Bounds on ground-state correlations in the t–J model on the tetramerized chain at n = 1/2

Spin-½ electrons move on an infinite one-dimensional lattice with sites A, B, C and D in each cell, and the operators c are projected so that no site is doubly occupied. Each cell's bonds, with the far end's cell offset in brackets, are of three types:
  α (in tetramers): A–B, C–D, with t = 1, J = 1
  β (in tetramers): B–C, with t = 1, J = 1
  γ (between tetramers): D–A(1), with t = 0.7, J = 0.49
Each site has two bonds.

  H = Σ_bonds [−t T_ij + J(S_i·S_j − (1/4) n_i n_j)],

with T_ij = Σ_σ (c†_iσ c_jσ + h.c.), n_i = n_i↑ + n_i↓ and S_i the spin at i. There are n = 1/2 electrons per site, or 2 per cell, and e is the ground-state energy per site. What can be proved about ⟨n(D0) n(A1)⟩ and ⟨T(D0,A1)⟩ and about other local means, in any ground state averaged over the translations and point symmetries of H? Sites are named by position, so B1 is site B of cell 1.

Bounds and proved ranges are rounded outwards (lower ends down, upper ends up), and a tiny safety margin can shift even round values. Percentages and ratios come from the printed numbers.

Averaging also over spin rotations changes none of the means bounded here. The state's expectation values (moments) have the given density, and obey four more kinds of constraint. Minimizing and maximizing a mean over all symmetric moments that do so is a semidefinite program, whose dual certifies the range.

Positivity: ⟨O†O⟩ ≥ 0 for every O on one bond, and for all linear combinations of the following. Operators are taken from windows: those of radius 0 to 4, counted in bonds, around the site B0 hold 1, 3, 5, 7 and 9 sites. The largest supplies c_i. That of radius 3 supplies S_i; n_i; c†_i c_j; c_i c_j; ñ_i c_j; S_i c_j; S_i S_j; S_i c_l; ñ_i c_l. Here a pair i, j is a bond; l is two bonds from i; ñ_i = n_i − 2/3. Adjoints and all spin components are included. Positivity is also imposed for all O on the sites B0 C0 D0 A1. These involve 730 moments and give e ≥ −0.7185.

Energy: a ground state lies below every trial state. Uncorrelated sites, filled at random, have energy about −0.0545. A Fermi sea with one fixed spin direction on each site (a net spin of 0.25 per site) gives e ≤ −0.5970. Matrix-product states of bond dimension 16 and 40 give e ≤ −0.7020 and −0.7022. So the moments' energy is held below −0.7022.

Stationarity: ⟨[H, O]⟩ = 0 for every number-conserving O. A search among O of low degree gave 26 independent equations with no new moments, raising the bound to −0.7181. An example follows. We write S_ij = ½ c†_i σ c_j + h.c. (σ being the Pauli matrices).
O = Σ_σ c†_iσ c_jσ − h.c., with i = B1, j = A1, gives after merging equivalent terms
  −2⟨n(A1)⟩ + 2⟨n(B1)⟩ − ⟨T(A1,C1)⟩ + 0.7⟨T(D0,B1)⟩ + 0.5⟨n(B1) T(A1,C1)⟩ − 0.25⟨n(C1) T(A1,B1)⟩ − 2⟨S(B1)·S(A1,C1)⟩ + ⟨S(C1)·S(A1,B1)⟩ + 0.1225⟨n(D0) T(A1,B1)⟩ − 0.35⟨n(A1) T(D0,B1)⟩ − 0.49⟨S(D0)·S(A1,B1)⟩ + 1.4⟨S(A1)·S(D0,B1)⟩ = 0.
From the best trial state's unrounded means these terms are about −0.89, 1.11, −0.47, 0.16, 0.13, −0.10, 0.41, −0.28, 0.04, −0.01, 0.03 and −0.13, which cancel to two decimals. Without stationarity, the moments found at the lowest and highest ⟨n(D0) n(A1)⟩ make it 0.32 and −0.34.

Stability: the state is a ground state of H − μN for some chemical potential μ, so ⟨O†[H − μN, O]⟩ ≥ 0. This is imposed for linear combinations of one-site operators from the window of radius 3. Since μ is unknown, they have to conserve N. For Hermitian O it is the sum rule ⟨[O, [H, O]]⟩ ≥ 0:
  O = n(D0) gives ⟨T(C0,D0)⟩ + 0.7⟨T(D0,A1)⟩ ≥ 0;
  O = Sᶻ(D0) gives 0.25⟨T(C0,D0)⟩ − (2/3)⟨S(C0)·S(D0)⟩ + 0.175⟨T(D0,A1)⟩ − (49/150)⟨S(D0)·S(A1)⟩ ≥ 0.

The table has the proved ranges as constraints are added, and then as some are weakened again.
constraints | ⟨n(D0) n(A1)⟩ | ⟨T(D0,A1)⟩ | seconds
single bonds and energy | 0.000 to 0.690 | −0.462 to 1.000 | <0.1
positivity and energy | 0.047 to 0.278 | 0.276 to 0.780 | 2
+ stationarity | 0.099 to 0.217 | 0.353 to 0.693 | 2
+ stability | 0.099 to 0.217 | 0.353 to 0.693 | 2
all four, with the mean-field ceiling −0.5970 | 0.024 to 0.376 | −0.001 to 0.897 | 1
no energy ceiling | 0.000 to 0.665 | −0.001 to 1.000 | 1
no energy ceiling and no stability | 0.000 to 0.669 | −1.000 to 1.000 | 1
For ⟨n(D0) n(A1)⟩, stationarity narrows the range by 49%. With no ceiling it is 5.6 times as wide. For ⟨T(D0,A1)⟩, stationarity narrows the range by 33%. With no ceiling it is 2.9 times as wide, and there stability cuts 50% of the range.

With all constraints, the proved ranges are these, beside uncertified values.
mean | bonds apart | proved range | best trial state | mean field
⟨n(B0)⟩ | 0 | 0.505 to 0.577 | 0.556 | 0.500
⟨n(A0)⟩ | 0 | 0.423 to 0.495 | 0.444 | 0.500
⟨T(D0,A1)⟩ | 1 | 0.353 to 0.693 | 0.460 | 0.432
⟨T(B0,C0)⟩ | 1 | 0.477 to 0.708 | 0.572 | 0.518
⟨T(A0,B0)⟩ | 1 | 0.553 to 0.786 | 0.713 | 0.784
⟨T(A0,C0)⟩ | 2 | 0.286 to 0.532 | 0.466 | 0.000
⟨T(C0,A1)⟩ | 2 | 0.143 to 0.465 | 0.232 | 0.000
⟨S(B0)·S(C0)⟩ | 1 | −0.215 to −0.053 | −0.176 | 0.046
⟨S(A0)·S(B0)⟩ | 1 | −0.127 to −0.050 | −0.076 | 0.024
⟨S(D0)·S(A1)⟩ | 1 | −0.142 to 0.016 | −0.033 | 0.051
⟨S(A0)·S(C0)⟩ | 2 | −0.150 to −0.042 | −0.122 | 0.063
⟨S(C0)·S(A1)⟩ | 2 | −0.134 to 0.018 | −0.030 | 0.063
⟨n(D0) n(A1)⟩ | 1 | 0.099 to 0.217 | 0.152 | 0.203
⟨n(A0) n(B0)⟩ | 1 | 0.098 to 0.201 | 0.131 | 0.096
⟨n(B0) n(C0)⟩ | 1 | 0.154 to 0.292 | 0.248 | 0.183
⟨n(C0) n(A1)⟩ | 2 | 0.204 to 0.262 | 0.239 | 0.250

The sign of the spin correlation is antiferromagnetic for ⟨S(B0)·S(C0)⟩, ⟨S(A0)·S(B0)⟩ and ⟨S(A0)·S(C0)⟩, and left open for ⟨S(D0)·S(A1)⟩ and ⟨S(C0)·S(A1)⟩. The ranges prove, for instance, ⟨n(B0)⟩ > ⟨n(A0)⟩. They exclude the mean-field value of 10 of these means. The energy itself is known to 2.5% of the 0.6477 gained over the uncorrelated sites: −0.7181 ≤ e ≤ −0.7022.